Delsarte–Yudin and Cohn–Woo three-point bounds for 25 particles on the sphere S¹⁴ with the Riesz repulsion 1/r⁸

N = 25 classical particles lie on the unit sphere in ℝ¹⁵, and r is the chord between two. The energy E sums 1/r⁸ over all 300 pairs, and E₀ is its minimum.

Bounds are rounded outwards (lower ones down, upper ones up). The percentages that pairs and triples leave or close come from the printed bounds.

With t = x·y = 1 − r²/2, a pair has f(t) = 1/(2 − 2t)⁴. The zonal polynomials of S¹⁴ are P₁ = t, P₂ = (15t² − 1)/14, P₃ = (17t³ − 3t)/14, P₄ = (323t⁴ − 102t² + 3)/224, … By the addition theorem, each structure factor S_k = 1 + (2/25) Σ_pairs P_k(t) is a sum of squares. For h = Σ c_k P_k,
E = 312.5 c₀ − 12.5 h(1) + Σ_pairs (f − h) + 12.5 Σ_(k≥1) c_k S_k,
so E₀ ≥ 312.5 c₀ − 12.5 h(1) if h ≤ f and c₁, c₂, … ≥ 0.

Where should h touch f? The uniform moments are ⟨t^j⟩ = 0, 1/15, 0, … If S₁ to S_m vanished, a particle's 24 partners would have Σ t^j = 25⟨t^j⟩ − 1 = −1, 2/3, −1, … up to j = m. Rule m, the Gauss or Radau quadrature for these sums, puts w partners at each root t of a polynomial. As f's derivatives are nonnegative, its Hermite interpolant there is an h ≤ f. Each has c_k ≥ 0, and proves E₀ ≥ 12.5 Σ w f. The last column is the rule's own 1 + Σ w P_(m+1)(t), which no real configuration can make negative. All entries are calculated from the unrounded t and w.
m | polynomial | t (w) | f(t) | lower bound | S_(m+1)
1 | 24t + 1 | −1/24 (24) | 0.05308 | 15.92 | −0.67
2 | (t + 1)(69t + 1) | −1 (0.66), −0.014 (23.34) | 0.003906, 0.05900 | 17.245 | 0.41
At m = 3, 27t² + 42t + 1 has a root outside (−1, 1). Rule 2 has S₄ = 2.0, S₅ = 0.32, S₆ = 1.6, S₇ = 0.35, S₈ = 1.7, and nothing negative up to k = 14, so by duality those degrees add nothing.

For an explicit h of degree 2, round the nodes to −1, 0, 0 (doubled where h is tangent). Calculated unrounded and shown to 7 decimals, f's divided differences are
order 0: 0.0039063, 0.0625, 0.0625
order 1: 0.0585938, 0.25
order 2: 0.1914063
h = 0.0039063 + 0.0585938(t + 1) + 0.1914063(t + 1)t
= 0.0625 + 0.25t + 0.1914063t²
= 0.0752604 + 0.25 P₁ + 0.1786458 P₂.
Here f − h = (t + 1)t² f⁽³⁾(ξ)/6 ≥ 0, h(1) = 0.503906 and E₀ ≥ 17.22.

Could real particles follow rule 2? Call its shells A, B. The polynomials ℓ_a = Σ ℓ_ak P_k that are 1 on shell a and 0 on the others are −0.0147 − 1.0147 P₁, 1.0147 + 1.0147 P₁. Sums of their products would be uniform averages, so a pair in shell c, at t, would carry 25 Σ ℓ_ak ℓ_bk P_k(t)/n_k − ℓ_a(1)δ_bc − ℓ_b(1)δ_ac triangles with the other sides a and b, where n_k = 1, 15 counts harmonics. The table uses the unrounded t and ℓ.
ab on c | Gram determinant | count
AA on A | −4 | 0.348
AB on A | −1.029 | −0.686
BB on A | −0.001 | 24.025
AA on B | −1.029 | −0.019
AB on B | −0.001 | 0.681
BB on B | 0.999 | 21.657
The count is negative for AB on A and AA on B. The count is positive, although a negative determinant forbids the triangle, for AA on A, BB on A and AB on B.

For three distinct particles x, y, z let u = x·y, v = x·z, p = y·z − uv and q = (1 − u²)(1 − v²). The zonal polynomials of the azimuths about x become Q₀ = 1, Q₁ = p, Q₂ = (14p² − q)/13, Q₃ = (16p³ − 3pq)/13, Q₄ = (96p⁴ − 32p²q + q²)/65, Q₅ = (24p⁵ − 12p³q + pq²)/13, … Averaged over triples, M_k[i, j] = 23⟨u^i v^j Q_k⟩ + ⟨u^(i+j) (1 − u²)^k⟩ is positive semidefinite, by the same addition theorem, and the Gram determinant requires q ≥ p². A semidefinite program adds this up to total degree D, and interval arithmetic verifies its bound.
D | moments | nearest shells t (w) with w > 0.06, uncertified | lower bound | seconds
4 | 10 | −1 (0.7), −0.32 (0.2), −0.01 (23.2) | 17.303 | 0.2
6 | 22 | −0.96 (0.7), −0.04 (7.1), 0 (16.1) | 17.379 | 0.3
8 | 40 | −1 (0.1), −0.95 (0.7), −0.45 (0.1), −0.01 (23.1) | 17.456 | 0.8
10 | 66 | −1 (0.2), −0.95 (0.5), −0.07 (3.6), −0.001 (19.7) | 17.485 | 3.1
12 | 101 | −1 (0.2), −0.96 (0.5), −0.22 (0.2), −0.04 (9.2), 0.01 (13.9) | 17.490 | 4.9
14 | 146 | −1 (0.1), −0.97 (0.6), −0.05 (9.5), 0.01 (13.8) | 17.491 | 7.9

The best of 1000 numerical descents has, numerically, 2 kinds of site (20 + 5). Its pairs lie at t = −0.984 (×10), −0.057 (×10), −0.035 (×100), 0.008 (×180), where f = 0.004030, 0.05005, 0.05454, 0.06448 (at the unrounded t). Its verified energy gives 17.491 ≤ E₀ ≤ 17.602. Pairs alone leave 2.0% of the upper bound. Triples close 16.2% of that at D = 4, 37.5% at D = 6, 59.1% at D = 8, 67.2% at D = 10, 68.6% at D = 12 and 68.9% at D = 14, leaving 0.63%.

At D = 8 the gain over pairs (uncertified) falls to 12% without M₁ and 21% without M₂. It stays above 95% without any one of q ≥ p², M₀, M₃ and M₄. At D = 14, S₁ to S₄ are 0.011, 0.046, 0.40, 1.9 in the relaxed optimum and 0.0016, 0.13, 0.29, 2.0 in the trial. On the trial, the certificate's slack comes from M₂ (91%), M₁ (7%) and smaller terms (2%). No pair's slack can exceed the gap, so interval bounds on it show that a ground state has every r ≥ 0.76.